Moment hierarchy for the mixed-spin (1, 5/2) Heisenberg model on a bond-depleted honeycomb lattice, J = (1, 0.3, 1)

Spins 1 (A sites) and 5/2 (B sites) sit on an infinite honeycomb lattice with 1/9 of its bonds removed. Its 2D cell has six sites (A1 to A4, B1, B2), and A4(−1,1) is A4 shifted by (−1,1) cells. Each cell's eight bonds form three symmetry classes:
class 1, J₁ = 1: A1–A4(−1,1), A2–A3(0,−1) (making dimers)
class 2, J₂ = 0.3: A1–B1, A2–B1, A3–B2, A4–B2 (making three-site paths)
class 3, J₃ = 1: A1–A3, A2–A4 (making dimers)
H = Σ J Sᵢ·Sⱼ counts each bond once, with ħ = 1. Bound the ground-state energy per site, e.

Bounds and proved ranges are rounded outwards (lower ends down, upper ends up). Gaps and percentages come from the printed numbers.

Let c₁, c₂, c₃ be the means of ⟨S·S⟩ over each class. Then e = (1/3)c₁ + 0.2 c₂ + (1/3)c₃. Squares give a first bound. Their four-spin terms cancel by S×S = iS, and an unbonded pair is given its extreme S·S.
Let S be A1's spin, and L₁ the spin of A4(−1,1), L₂ the spin of B1 and L₃ the spin of A3. For U = −4.25 S − L₁ − 0.57 L₂ − L₃ + iS×(L₁ + 0.57 L₂ + L₃) and V = 4.25 + S·(L₁ + 0.57 L₂ + L₃),
  0 ≤ U†·U + V² = 54.1875 + 22.5 S·L₁ + 13.5603 S·L₂ + 22.5 S·L₃ + 3L₁² + 3.42 L₁·L₂ + 6L₁·L₃ + 0.9747 L₂² + 3.42 L₂·L₃ + 3L₃².
On average S·L₁ = c₁, S·L₂ = c₂, S·L₃ = c₃, L₁² = 2, L₁·L₂ ≤ 2.5, L₁·L₃ ≤ 1, L₂² = 8.75, L₂·L₃ ≤ 2.5 and L₃² = 2, so 22.5 c₁ + 13.5603 c₂ + 22.5 c₃ ≥ −97.816125.
Multiplying by 0.01475 gives e ≥ −1.44279 + R, with the remainder R = 0.00146 c₁ − 0.00002 c₂ + 0.00146 c₃ (rounded away from zero). Since c₁ ≥ −2, c₂ ≤ 5/2 and c₃ ≥ −2, R ≥ −0.00589. So e ≥ −1.4487.

Any state bounds e from above. These repeat a unit along the given cell vectors, perhaps with commuting or disjoint gates on top, so that interval arithmetic can evaluate them on the infinite lattice.
optimized unit | repeated by | e ≤
six unentangled spins | (1,0) (0,1) | −1.1666
six spins with 8 commuting gates exp(−iθSᶻSᶻ), one a bond, in local axes | (1,0) (0,1) | −1.3453
one 6-site cluster | (1,0) (0,1) | −1.3047
one 6-site cluster joined by one 3-site and one 2-site gate | (1,0) (0,1) | −1.3573

The matrix ⟨P†Q⟩ over any list of operators is positive semidefinite in every state. A ground state averaged over symmetries keeps its energy, so entries can be equated under translations and 4 point operations, and many vanish or coincide by spin symmetries and time reversal. Optimizing over the remaining entries, or moments, is a semidefinite program, whose dual certificate is verified in interval arithmetic. Lists are centred on A1 and B1, with 1 included, and reach is the sum of an operator's sites' distances from the centre, in bonds. For example, with A1, A4(−1,1), B1 as sites 0 to 2, the matrix's real part, summed over components, includes
P \ Q | S₀ | S₁ | S₂ | iS₀×S₁ | iS₀×S₂
S₀ | 2 | c₁ | c₂ | −c₁ | −c₂
S₁ | c₁ | 2 | ⟨S₁·S₂⟩ | c₁ | 0
S₂ | c₂ | ⟨S₁·S₂⟩ | 35/4 | 0 | c₂
iS₀×S₁ | −c₁ | c₁ | 0 | 4 − c₁ − ⟨(S₀·S₁)²⟩ | 2⟨S₁·S₂⟩ − Re⟨(S₀·S₁)(S₀·S₂)⟩
iS₀×S₂ | −c₂ | 0 | c₂ | 2⟨S₁·S₂⟩ − Re⟨(S₀·S₁)(S₀·S₂)⟩ | 35/2 − c₂ − ⟨(S₀·S₂)²⟩

rung | operators added (how many at each centre) | moments | e ≥ | relative gap to −1.3573 | uncertified c₁, c₂, c₃ | seconds
1 | Sᵢ to reach 1 (4+3) | 7 | −2.1700 | 60% | −2.00, −4.18, −2.00 | <0.1
2 | Sᵢ to reach 5 (39+37) | 126 | −2.1700 | 60% | −2.00, −4.18, −2.00 | <0.1
3 | Sᵢ·Sⱼ on bonds to reach 7 (27+24) | 237 | −2.1700 | 60% | −2.00, −4.18, −2.00 | <0.1
4 | Sᵢ×Sⱼ on bonds to reach 7 (27+24) | 445 | −1.4137 | 4.2% | −1.30, −2.75, −1.30 | 0.3
5 | rank-2 SᵢSⱼ on bonds to reach 7 (27+24) | 445 | −1.4137 | 4.2% | −1.30, −2.75, −1.30 | 0.3
6 | products of spins two steps apart to reach 2 (24+15) | 835 | −1.3971 | 2.9% | −1.28, −2.73, −1.28 | 0.7
7 | three-spin products to reach 3 (32+20) | 1351 | −1.3928 | 2.6% | −1.27, −2.73, −1.27 | 1
8 | Sᵢ to reach 8 (91+90); Sᵢ·Sⱼ on bonds to reach 11 (61+60); Sᵢ×Sⱼ on bonds to reach 11 (61+60); rank-2 SᵢSⱼ on bonds to reach 11 (61+60); products of spins two steps apart to reach 6 (105+90); three-spin products to reach 5 (40+28) | 4366 | −1.3889 | 2.3% | −1.27, −2.72, −1.27 | 26
Rank 2 is the symmetric traceless part of the tensor product, and pairs two steps apart get all three products. Three-spin products live on connected triples, as Sᵢ(Sⱼ·Sₖ) and Sᵢ·(Sⱼ×Sₖ). The levels of a bond require c₂ ≥ −3.5, but rungs 1, 2 and 3 have −4.18, −4.18 and −4.18. Rung 4 has −2.75.

Starting from rung 7's −1.3928, each group of operators is either dropped or extended by one shell, and the extensions' gains were used to choose rung 8:
operators | e ≥ if dropped | next reach (how many) | moments | e ≥ if extended
Sᵢ | −1.4207 | 6 (54+51) | 1576 | −1.3918
Sᵢ·Sⱼ on bonds | −1.3956 | 9 (43+40) | 1483 | −1.3928
Sᵢ×Sⱼ on bonds | −1.4204 | 9 (43+40) | 1615 | −1.3921
rank-2 SᵢSⱼ on bonds | −1.3928 | 9 (43+40) | 1747 | −1.3928
products of spins two steps apart | −1.3976 | 4 (57+48) | 1765 | −1.3914
three-spin products | −1.3971 | 5 (40+28) | 1549 | −1.3926
Dropping Sᵢ costs most, 0.0279 or 79% of that rung's gap. Of the extensions that were run, that of products of spins two steps apart gains most, 0.0014 or 3.9% of that rung's gap.

Rung 8 raises the −1.4487 worked out above to −1.3889, with a separate certificate that isn't printed. So −1.3889 ≤ e ≤ −1.3573, which is 0.1907 to 0.2223 below the unentangled state's −1.1666. Quantum Monte Carlo on 864 sites at temperature 1/20 gives an uncertified −1.3777 ± 0.0003, 35% of the way from the lower bound to the upper. Minimizing and maximizing a mean under rung 7 and e ≤ −1.3573 bounds it too.
symmetry-averaged mean | rung 8, uncertified | best trial state | proved range
c₁ | −1.266 | −1.269 | −1.524 to −0.945
c₂ | −2.719 | −2.559 | −3.075 to −2.242
c₃ | −1.269 | −1.267 | −1.525 to −0.951
S·S on A1–A2 (2 steps) | 0.793 | not run | 0.368 to 0.977
S·S on A1–B2 (2 steps) | 2.281 | not run | 1.707 to 2.472
S·S on A1–A4 (3 steps) | −0.762 | not run | −1.138 to −0.258
S·S on A1–A3(−1,0) (3 steps) | −0.780 | not run | not run
S·S on A1–B2(−1,0) (4 steps) | 2.126 | not run | not run

At other values of J₂, rung 7 and a state with commuting gates, its repeating unit and angles chosen afresh for each row, give these bounds, beside the rung's uncertified means:
J₂ | e ≥ | e ≤ | relative gap | c₁ | c₂ | c₃ | S·S on A1–A2
−0.3 | −1.3393 | −1.3015 | 2.9% | −1.33 | 2.27 | −1.33 | 0.78
−0.1 | −1.0520 | −0.9987 | 5.3% | −1.38 | 1.96 | −1.38 | 0.57
0.1 | −1.0587 | −1.0048 | 5.4% | −1.37 | −2.17 | −1.37 | 0.57
0.5 | −1.7736 | −1.7137 | 3.5% | −1.18 | −2.96 | −1.18 | 0.88
0.7 | −2.1775 | −2.0974 | 3.8% | −1.10 | −3.09 | −1.11 | 0.92
1.1 | −3.0239 | −2.8888 | 4.7% | −0.96 | −3.24 | −0.98 | 0.96